Sharing the field among bonds: the XYZ model in a field on an infinite chain with third-neighbour bonds

Each site has a spin ½ with Pauli matrices X, Y, Z, and a string is a product of these. H is the sum of h over all shifts of the site numbers. Enclose the ground-state energy per site, e₀, for
  (a) h = −5X₁X₂ − Y₁Y₂ − Z₁Z₂ − 2X₁X₄ − Y₁Y₄ − Z₁Z₄ − Z₁
  (b) h = −18X₁X₂ − 8Y₁Y₂ − 9X₁X₄ − 4Y₁Y₄ − 36Z₁
  (c) h = −3X₁X₂ + Z₁Z₂ − 2X₁X₄ + Y₁Y₄ + 2Z₁Z₄ − 8Z₁
  (d) h = −5X₁X₂ − 2Y₁Y₂ − 3X₁X₄ + Z₁Z₄ − 8Z₁

Bounds are rounded outwards (lower ones down, upper ones up). Percentages come from the rounded numbers as printed.

(a) Giving each term its own lowest eigenvalue, e₀ ≥ −12. On one bond, ZZ = q = ±1 is conserved, so YY = −qXX and the second Z is q times the first. That leaves two anticommuting strings, so xXX + yYY + zZZ with fields −b and −b′ has the lowest level qz − √((x − qy)² + (b + qb′)²), listed below for q = 1 and then −1. Each site's field may be divided among its bonds so as to raise the total. Split h, up to shifts, into the left sides of
  −5X₁X₂ − Y₁Y₂ − Z₁Z₂ − (1/2)Z₁ − (1/2)Z₂ ≥ min(−1 − √(4² + 1²), 1 − √(6² + 0²)) = −1 − √17
  −2X₁X₄ − Y₁Y₄ − Z₁Z₄ ≥ min(−1 − √(1² + 0²), 1 − √(3² + 0²)) = −2
So e₀ ≥ −3 − √17 ≥ −7.1232.

For an upper bound, take the uniform mixture with X₁X₂ = X₂X₃ = 1, repeated every two sites. Only products of the fixed strings have nonzero means, so ⟨Y₁Y₂⟩ = ⟨Z₁Z₂⟩ = ⟨Y₁Y₄⟩ = ⟨Z₁Z₄⟩ = ⟨Z₁⟩ = ⟨Y₂Y₃⟩ = ⟨Z₂Z₃⟩ = ⟨Y₂Y₅⟩ = ⟨Z₂Z₅⟩ = ⟨Z₂⟩ = 0, ⟨X₁X₄⟩ = ⟨X₂X₅⟩ = 1. The terms of h and of its shift by 1 give e₀ ≤ [−5 − 2 − 5 − 2]/2 = −7.

Hence −7.1232 ≤ e₀ ≤ −7, a gap of 1.8% of the trial energy's depth below the spectrum's mean (at 0). A ring of 12 sites gives −7.050 (uncertified).

(b) Term by term, e₀ ≥ −75. Split h, up to shifts, into the left sides of
  −18X₁X₂ − 8Y₁Y₂ − 12Z₁ − 12Z₂ ≥ min(−√(10² + 24²), −√(26² + 0²)) = −26
  −9X₁X₄ − 4Y₁Y₄ − 6Z₁ − 6Z₄ ≥ min(−√(5² + 12²), −√(13² + 0²)) = −13
So e₀ ≥ −39.

Both values of q tie on every bond, as these fields are tuned to make a product state exact. With ⟨Z⟩ = 2/3 and ⟨X⟩ = √5/3 on every site, ⟨h⟩ = −27·(5/9) − 36·(2/3) = −39. The bounds meet, so e₀ = −39.

(c) Term by term, e₀ ≥ −17. Split h, up to shifts, into the left sides of
  −3X₁X₂ + Z₁Z₂ − 2Z₁ − 2Z₂ ≥ min(1 − √(3² + 4²), −1 − √(3² + 0²)) = −4
  −2X₁X₄ + Y₁Y₄ + 2Z₁Z₄ − 2Z₁ − 2Z₄ ≥ min(2 − √(3² + 4²), −2 − √(1² + 0²)) = −3
So e₀ ≥ −7.

With ⟨Z⟩ = 1/2 and ⟨X⟩ = √3/2 on every site, ⟨h⟩ = −5·(3/4) + 3·(1/4) − 8·(1/2) = −7. The bounds meet, so e₀ = −7.

(d) Term by term, e₀ ≥ −19. Split h, up to shifts, into the left sides of
  −5X₁X₂ − 2Y₁Y₂ − 2Z₁ − 2Z₂ ≥ min(−√(3² + 4²), −√(7² + 0²)) = −7
  −3X₁X₄ + Z₁Z₄ − 2Z₁ − 2Z₄ ≥ −4
So e₀ ≥ −11.

For an upper bound, take the state (unnormalized, with Z = 1 on ↑), repeated every two sites:
  3|↑↑⟩ + 2|↑↓⟩ + 2|↓↑⟩ + |↓↓⟩ on sites 2 and 3, with ⟨X₂⟩ = ⟨X₃⟩ = 8/9, ⟨Y₂⟩ = ⟨Y₃⟩ = 0, ⟨Z₂⟩ = ⟨Z₃⟩ = 4/9, ⟨X₂X₃⟩ = 7/9, ⟨Y₂Y₃⟩ = 1/9
A term's mean is the product of its parts' means in the blocks. The terms of h and of its shift by 1 give e₀ ≤ [−5·(8/9)·(8/9) − 3·(8/9)·(8/9) + (4/9)·(4/9) − 8·(4/9) − 5·(7/9) − 2·(1/9) − 3·(8/9)·(8/9) + (4/9)·(4/9) − 8·(4/9)]/2 = −527/54 ≤ −9.7592.

Hence −11 ≤ e₀ ≤ −9.7592, a gap of 13% of the trial energy's depth below the spectrum's mean (at 0). A ring of 12 sites gives −9.803.